Building Bazley's bound for ¹Σ⁺, ³Σ⁺ and ³Π in CHeH⁷⁺ (line with spacings R and 3R/2, R = 0.8 bohr)

Two electrons move in the continuum around fixed nuclei: C, He and H lie on a line in that order, with spacings R and 3R/2, where R = 0.8. In atomic units Ĥ = h₁ + h₂ + 1/r₁₂, with h = −∇²/2 − 6/r_C − 2/r_He − 1/r_H. Energies omit the nuclear repulsion, 12/0.8 + 2/1.2 + 6/2 ≈ 19.667. The point group is C∞v, of whose rotations about the z axis only multiples of 45° are used to sort the states. In each of the sectors ¹Σ⁺ (totally symmetric), ³Σ⁺ and ³Π (transforming like x), the levels are E₀ ≤ E₁ ≤ …, with each multiplet counted once. Which configurations carry the lower bound on E₀?

Bounds are rounded outwards (lower ones down, upper ones up). Gaps and percentages come from the printed numbers.

The states of h below −1.8 are counted by the eigenvalues above 1 of its Birman–Schwinger kernel. Expanding that in 1950 Sturmians, with a bound on the rest, shows that eigenvalue number 32 is at most 0.977, so there are only 31: 11×σ + 6×π + 3×δ + φ. Gaussian orbitals |i⟩ approximate those, and 2×π + 3×σ more, marked °, allow for correlation. Bounds on their residuals prove h ≥ Σ eᵢ|i⟩⟨i| − 1.8(1 − P), where P projects on all 38. These are the main ones used below, with their radius about the centre of charge, their mean inverse distance from each kind of centre (which shows where they sit) and their e:

orbital | √⟨r²⟩ | ⟨1/r_C⟩ | ⟨1/r_He⟩ | ⟨1/r_H⟩ | e
1σ | 0.484 | 5.99 | 1.27 | 0.50 | −21.035
2σ | 0.643 | 1.58 | 2.62 | 0.74 | −9.355
1π | 0.869 | 1.59 | 1.12 | 0.52 | −7.090
3σ | 1.16 | 1.59 | 0.80 | 0.42 | −6.430
4σ | 1.3 | 0.98 | 1.16 | 1.26 | −5.081
2π | 1.4 | 0.89 | 0.96 | 0.66 | −4.252
3π | 1.9 | 0.77 | 0.64 | 0.40 | −3.515
6σ | 2.2 | 0.76 | 0.50 | 0.33 | −3.219
7σ | 2.0 | 0.74 | 0.78 | 1.07 | −3.077
5π | 2.6 | 0.52 | 0.54 | 0.41 | −2.418
6π | 3.3 | 0.46 | 0.40 | 0.29 | −2.098
10σ | 3.7 | 0.45 | 0.33 | 0.24 | −1.945
11σ | 3.5 | 0.42 | 0.44 | 0.55 | −1.861
12σ° | 1.3 | 1.47 | 3.86 | 0.71 | −0.576
8π° | 1.4 | 2.24 | 1.13 | 0.48 | −0.140
13σ° | 1.3 | 3.18 | 1.33 | 0.58 | 0.108
14σ° | 1.3 | 5.32 | 1.34 | 0.48 | 0.915

Without repulsion a configuration has its bare energy, the sum of its e. A state with an electron outside P is only known to lie above −21.035 − 1.8 = −22.835, a ceiling on every bound from these orbitals. Bazley's projection restores part of the repulsion: by Cauchy–Schwarz, 1/r₁₂ is at least the operator that is (Q r₁₂ Q)⁻¹ on a set Q of configurations and 0 elsewhere, so that replacement lowers every level. A bound is set either by an eigenvalue of the matrix inside Q or by something left outside. Q starts from the lowest configuration. Each later step adds the lowest one outside if that holds the bound down, and otherwise the one that gains most at that step. The first few give a certificate: with their bare energies D on a diagonal and a rounded matrix M ≥ Q r₁₂ Q, completing squares in D + M⁻¹ − x leaves as many negative ones as there are eigenvalues below x. That is done with the exact M⁻¹ and shown rounded, without terms under 0.0005, and rounding M and x can leave it a little below the table's row for the same configurations. The conclusions use each table's last row, and not these short certificates.

¹Σ⁺ has 14·15/2 (σ⊗σ) + 8·9/2 (π⊗π) + 3·4/2 (δ⊗δ) + 1·2/2 (φ⊗φ) = 148 configurations. From above, 128 correlated Gaussians give −38.4697, which leaves 3.6003 to recover from bare (1σ)².

added to Q | its bare energy | bound set by | E₀ ≥ | recovered
(1σ)² | −21.035 − 21.035 = −42.070 | Q's matrix | −39.338 | 75.9%
1σ 3σ | −21.035 − 6.430 = −27.465 | Q's matrix | −39.279 | 77.5%
1σ 14σ° | −21.035 + 0.915 = −20.120 | Q's matrix | −39.208 | 79.5%
1σ 2σ | −21.035 − 9.355 = −30.390 | Q's matrix | −39.168 | 80.6%
1σ 6σ | −21.035 − 3.219 = −24.254 | Q's matrix | −39.140 | 81.4%
1σ 10σ | −21.035 − 1.945 = −22.980 | Q's matrix | −39.104 | 82.4%
1σ 12σ° | −21.035 − 0.576 = −21.611 | Q's matrix | −39.088 | 82.8%
all 148 |  | Q's matrix | −38.834 | 89.9%

For the first three, with x = −39.216:

rows of M | rows of M⁻¹, to four decimals | diagonal of D + M⁻¹ − x
0.367  −0.088  −0.074 | 2.8678  0.3237  0.3243 | 0.0138
−0.088  0.918  −0.138 | 0.3237  1.1552  0.2315 | 12.9062
−0.074  −0.138  0.792 | 0.3243  0.2315  1.3333 | 20.4293

The quadratic form is about 20.429(v₃ + 0.016v₁ + 0.011v₂)² + 12.904(v₂ + 0.025v₁)² + 0.0007v₁². Outside Q nothing is below 1σ 2σ at −30.390, so E₀ ≥ −39.216, against the table's −39.208.

³Σ⁺ has 14·13/2 (σ⊗σ) + 8·7/2 (π⊗π) + 3·2/2 (δ⊗δ) = 122 configurations. From above, 256 correlated Gaussians give −29.0805, which leaves 1.3095 to recover from bare 1σ 2σ.

added to Q | its bare energy | bound set by | E₀ ≥ | recovered
1σ 2σ | −21.035 − 9.355 = −30.390 | Q's matrix | −29.242 | 87.7%
1σ 4σ | −21.035 − 5.081 = −26.116 | Q's matrix | −29.213 | 89.9%
1σ 7σ | −21.035 − 3.077 = −24.112 | Q's matrix | −29.202 | 90.7%
1σ 13σ° | −21.035 + 0.108 = −20.927 | Q's matrix | −29.190 | 91.6%
1σ 11σ | −21.035 − 1.861 = −22.896 | Q's matrix | −29.182 | 92.2%
2σ 3σ | −9.355 − 6.430 = −15.785 | Q's matrix | −29.175 | 92.8%
2σ 13σ° | −9.355 + 0.108 = −9.247 | Q's matrix | −29.169 | 93.2%
all 122 |  | Q's matrix | −29.112 | 97.6%

For the first three, with x = −29.205:

rows of M | rows of M⁻¹, to four decimals | diagonal of D + M⁻¹ − x
0.872  −0.197  −0.083 | 1.1959  0.1819  0.0846 | 0.0109
−0.197  1.489  −0.417 | 0.1819  0.7394  0.1562 | 3.8284
−0.083  −0.417  2.071 | 0.0846  0.1562  0.5177 | 5.6107

The quadratic form is about 5.611(v₃ + 0.015v₁ + 0.028v₂)² + 3.824(v₂ + 0.047v₁)² + 0.0012v₁². Outside Q nothing is below 1σ 3σ at −27.465, so E₀ ≥ −29.205, against the table's −29.202.

³Π has 14·8 (σ⊗π) + 8·3 (π⊗δ) + 3·1 (δ⊗φ) = 139 configurations. From above, 256 correlated Gaussians give −26.7461, which leaves 1.3789 to recover from bare 1σ 1π.

added to Q | its bare energy | bound set by | E₀ ≥ | recovered
1σ 1π | −21.035 − 7.090 = −28.125 | Q's matrix | −26.934 | 86.4%
1σ 3π | −21.035 − 3.515 = −24.550 | Q's matrix | −26.905 | 88.5%
1σ 8π° | −21.035 − 0.140 = −21.175 | Q's matrix | −26.886 | 89.9%
1σ 6π | −21.035 − 2.098 = −23.133 | Q's matrix | −26.866 | 91.3%
1σ 2π | −21.035 − 4.252 = −25.287 | Q's matrix | −26.854 | 92.2%
1π 3σ | −7.090 − 6.430 = −13.520 | Q's matrix | −26.846 | 92.8%
1σ 5π | −21.035 − 2.418 = −23.453 | Q's matrix | −26.842 | 93.0%
all 139 |  | Q's matrix | −26.788 | 97.0%

For the first three, with x = −26.888:

rows of M | rows of M⁻¹, to four decimals | diagonal of D + M⁻¹ − x
0.840  −0.209  −0.096 | 1.2519  0.1744  0.1574 | 0.0149
−0.209  1.722  −0.246 | 0.1744  0.6254  0.1647 | 2.9634
−0.096  −0.246  1.036 | 0.1574  0.1647  1.0189 | 6.7319

The quadratic form is about 6.732(v₃ + 0.023v₁ + 0.024v₂)² + 2.959(v₂ + 0.058v₁)² + 0.0014v₁². Outside Q nothing is below 1σ 2π at −25.287, so E₀ ≥ −26.888, against the table's −26.886.

Taking out of the full Q every configuration with an orbital of one symmetry lowers the bounds by:

orbitals | ¹Σ⁺ | ³Σ⁺ | ³Π
σ | 3.236 (to bare (1σ)²) | 1.278 (to bare 1σ 2σ) | 1.337 (to bare 1σ 1π)
π | 0.076 | 0.010 | 1.337 (to bare 1σ 1π)
δ | under 0.001 | under 0.001 | 0.005
φ | under 0.001 | unused | under 0.001

The full bounds took 46 s. In the vector that attains each (uncertified), the slack comes from the projected repulsion and from replacing h by e. Those two parts reach from the unrounded bound up to that vector's own true energy, and so need not add up to the gap to the Gaussians' upper bound. That gap is also given relative to the ionization energy (the ion's ground energy, from a separate trial function, less this level's upper bound: −21.024 + 38.469 = 17.445 for ¹Σ⁺, −21.024 + 29.080 = 8.056 for ³Σ⁺, −21.024 + 26.746 = 5.722 for ³Π).

sector | leading weights | true − projected repulsion | ⟨h₁ + h₂⟩ − bare | gap
¹Σ⁺ | (1σ)² 0.995, 1σ 2σ 0.0014, 1σ 3σ 0.0013 | 3.5048 − 3.1532 = 0.3516 | 0.0357 | 0.3643 (2.1%)
³Σ⁺ | 1σ 2σ 0.993, 1σ 4σ 0.0036, 1σ 3σ 0.00092 | 1.2622 − 1.2449 = 0.0173 | 0.0194 | 0.0315 (0.39%)
³Π | 1σ 1π 0.986, 1σ 3π 0.0058, 1σ 2π 0.0048 | 1.3107 − 1.2818 = 0.0289 | 0.0235 | 0.0419 (0.73%)